Bazley's bounds for two anyons with statistics parameter 1/2 in a trap, with van der Waals repulsion

Two anyons in a plane gain the phase exp(iπα), α = 1/2, on exchange, and their wavefunction vanishes at contact. They have H = ½(p₁² + p₂² + r₁² + r₂²) + V in oscillator units, with V = 8/r⁶ at distance r. E is the lowest level with relative angular momentum α and an unexcited centre of mass.

Bounds are rounded outwards (lower ones down, upper ones up). Gaps come from the printed numbers.

Write the state as f(r) times the free r^(1/2) exp(−r²/4). On f, H = 5/2 + K + V, and means ⟨…⟩ have the weight r² exp(−r²/2). Here Krᵏ = k rᵏ − k(k + 1) rᵏ⁻², so Kr² = −6 + 2r². ⟨Krᵏ⟩ = 0 gives ⟨r²⟩ = 3, ⟨r⁴⟩ = 15, ⟨r⁶⟩ = 105, ⟨r⁸⟩ = 945 and ⟨r¹⁰⟩ = 10395.

K has eigenfunctions f₀ = 1 and f₁ = 1 − (1/3)r², at 0 and 2, and ⟨f₁²⟩ = ⟨1 − (2/3)r² + (1/9)r⁴⟩ = 1 − 2 + 5/3 = 2/3. If P projects on the first n, Schwarz's inequality gives Bazley's V ≥ P(PV⁻¹P)⁻¹P. K plus this smaller operator is an n × n matrix with all other levels untouched, so its levels are lower bounds. V⁻¹ = r⁶/8 needs
⟨f₀|r⁶|f₀⟩ = ⟨r⁶⟩ = 105
⟨f₀|r⁶|f₁⟩ = ⟨r⁶ − (1/3)r⁸⟩ = 105 − 315 = −210
⟨f₁|r⁶|f₁⟩ = ⟨r⁶ − (2/3)r⁸ + (1/9)r¹⁰⟩ = 105 − 630 + 1155 = 630.
Normalized, V⁻¹ ≈ [[13.13, −32.15], [−32.15, 118.1]], which is inverted before rounding.
n = 1 gives the level 8/105 ≈ 0.076 < 2, so E − 5/2 ≥ 0.076.
For n = 2, inverting and adding K gives [[0.2286, 0.0622], [0.0622, 2.0254]], with lowest eigenvalue 1.127 − √(0.8984² + 0.0622²) ≈ 0.226 < 4, so E − 5/2 ≥ 0.226.

Against the weight's r², ⟨r⁻⁶⟩ diverges, so first-order theory gives no upper bound. Here are the bounds on E − 5/2, with gaps relative to V's shift of this level, about 0.993.
n | lower | below the final upper bound
1 | 0.076 | 92%
2 | 0.226 | 77%
4 | 0.627 | 37%
8 | 0.951 | 4.2%
16 | 0.973 | 2.0%
32 | 0.9886 | 0.40%
Inner projections and Rayleigh–Ritz on 24 powers of r, odd ones included and the trial ones starting at r² (0.25 s), give 0.99236 ≤ E − 5/2 ≤ 0.99255. Altogether 3.49236 ≤ E ≤ 3.49255.